The Hartree–Fock weight in tropothione, from energy moments

Tropothione, C₇H₆S, is the planar ring C(S)–CH–CH–CH–CH–CH–CH, numbered 1 to 7 in that order, with S8 on C1. The ring atoms lie on a circle in the yz plane, with z pointing from its centre to C1 and numbers increasing from +z towards +y, and outside bonds are radial. Its bonds, and their symmetric copies, are C1–C2 = 1.45, C2–C3 = 1.37, C3–C4 = 1.43, C4–C5 = 1.37, C1–S8 = 1.68 and C–H = 1.09 Å. Ĥ is the Coulomb Hamiltonian of 8 π electrons (56 more are frozen) in 8 orbitals: π₁² π₂² π₃² π₄² of Hartree–Fock (RHF) in cc-pVDZ, and the 4 virtual π combinations closest to the STO-3G space. Its rounded integrals define a finite-basis problem, not the continuum one. Energies are in mEh, with totals counted from E(RHF) = −666.065 Eh. The Fock levels are π₁ −523, π₂ −423 (26% on C1), π₃ −406 (27% each on C3 and C6), π₄ −283 (49% on S8), π₅ 114 (32% on C1), π₆ 124 (24% each on C2 and C7), π₇ 384 (28% on C1) and π₈ 390 (26% each on C4 and C5). Percentages are uncertified weights of orbitals on atoms and, below, of vectors in excitations i → a of the RHF determinant (only the largest are listed).

ψ is the lowest of 900 ¹A₁ states (in C₂v), with energy E₀. Bound w = |⟨Φ|ψ⟩|², for the RHF determinant Φ, from its Lanczos coefficients a_k (diagonal) and b_k, which encode its energy moments, and a sharp floor under the second level. Bounds are rounded outwards. Widths are taken from the printed bounds; other table entries, intermediate steps and diagnostics use unrounded values.

As exceptions, (V/D)², the share of the variance and the share of the slack come from the printed numbers.

The second ¹A₁ level (65% π₄ → π₅), rounded down, is β = 123. A verified Cholesky factorization of Ĥ − β plus a rank-one term proves that only ψ lies below it (this step needs the whole matrix, and is not timed below). So w is Φ's whole weight below 123. These are the heaviest excitations in ψ, each with the norm V and mean energy D of its part of ĤΦ, and the first-order weight (V/D)² (all uncertified):
excitation | coupling V | energy D | (V/D)² | weight in ψ
π₄² → π₅² | 59 | 475 | 0.015 | 0.011
π₃ π₄ → π₅ π₆ | 49 | 620 | 0.0062 | 0.0089
π₂ π₄ → π₆² | 41 | 698 | 0.0035 | 0.0084
π₃ π₄ → π₆ π₇ | 58 | 854 | 0.0046 | 0.0072
π₁ π₄ → π₆ π₈ | 55 | 1049 | 0.0027 | 0.0072

Their V² make up 21% of the variance, b₁² = 256.06². With a₁ = 0, Cantelli's inequality gives w ≥ 123²/(123² + 256.06²) ≈ 0.187. Next, a₂ = 790.00, so the Ritz values are 395 ∓ √(395² + 256.06²) = −75.74 and 865.74. As E₀ is below the first, averaging (Ĥ − 865.74)² in Φ gives w ≤ (256.06² + 865.74²)/941.48² ≈ 0.920 (Gauss). For the other side, the pivots of the Lanczos matrix minus β start from d₁ = −123, with d₂ = 790.00 − 123 + 256.06²/123 = 1200.1. Closing the chain with a* = β + b₂²/d₂ = 123 + 401.86²/1200.1 = 257.6 makes β an eigenvalue, with the levels −130.2, 123 and 1054.7 (Gauss–Radau) and the lowest eigenvector (1, −0.5084, 0.5269). No spectrum with these moments has less weight below β (Chebyshev–Markov–Stieltjes), so w ≥ 1/(1 + 0.5084² + 0.5269²) ≈ 0.651.

Repeating this for 10 steps (3 ms to find a_k and b_k), the lowest levels also enclose E₀ (Lehmann, Ritz). The last column uses the uncertified w = 0.8628:
k | a_k | b_k | d_k | a* | E₀ ≥ | E₀ ≤ | w ≥ | w ≤ | width/(1 − w)
1 | 0 | 256 | −123 | −410 | −533.1 | 0 | 0.187 | 1 | 5.9
2 | 790 | 402 | 1200 | 258 | −130.2 | −75.7 | 0.651 | 0.920 | 2.0
3 | 1301 | 615 | 1043 | 486 | −97.6 | −86.2 | 0.810 | 0.891 | 0.59
4 | 1446 | 824 | 960 | 831 | −92.7 | −88.8 | 0.845 | 0.879 | 0.25
5 | 1755 | 909 | 924 | 1018 | −91.5 | −89.9 | 0.856 | 0.872 | 0.12
6 | 1880 | 913 | 862 | 1090 | −91.11 | −90.51 | 0.8602 | 0.8675 | 0.053
7 | 1929 | 906 | 838 | 1103 | −90.98 | −90.74 | 0.8617 | 0.8650 | 0.024
8 | 2015 | 989 | 912 | 1195 | −90.932 | −90.840 | 0.8623 | 0.8639 | 0.012
9 | 2167 | 991 | 972 | 1133 | −90.913 | −90.876 | 0.86262 | 0.86328 | 0.0048
10 | 1940 | 892 | 808 | 1108 | −90.906 | −90.892 | 0.86274 | 0.86302 | 0.0020

At k = 3, 65% of the slack is in the lower bound, whose spectrum puts 0.11 at 123. The true second level has 0.016, and the heaviest excited levels have 0.016 at 124 (65% π₄ → π₅), 0.011 at 193 (26% π₃ → π₆) and 0.0080 at 641 (8.3% π₁ π₃ → π₅ π₆), uncertified. Lowering β to 16 or −48 would leave w ≥ 0.660 or 0.257. Knowing E₀ = −90.90 would give Eckart's w ≥ 123/213.90 ≈ 0.575, and Gordon's w ≤ 1/(1 + (90.90/256.06)²) ≈ 0.889, and then [0.828, 0.873] at k = 2, [0.855, 0.867] at k = 3 and [0.8606, 0.8645] at k = 4.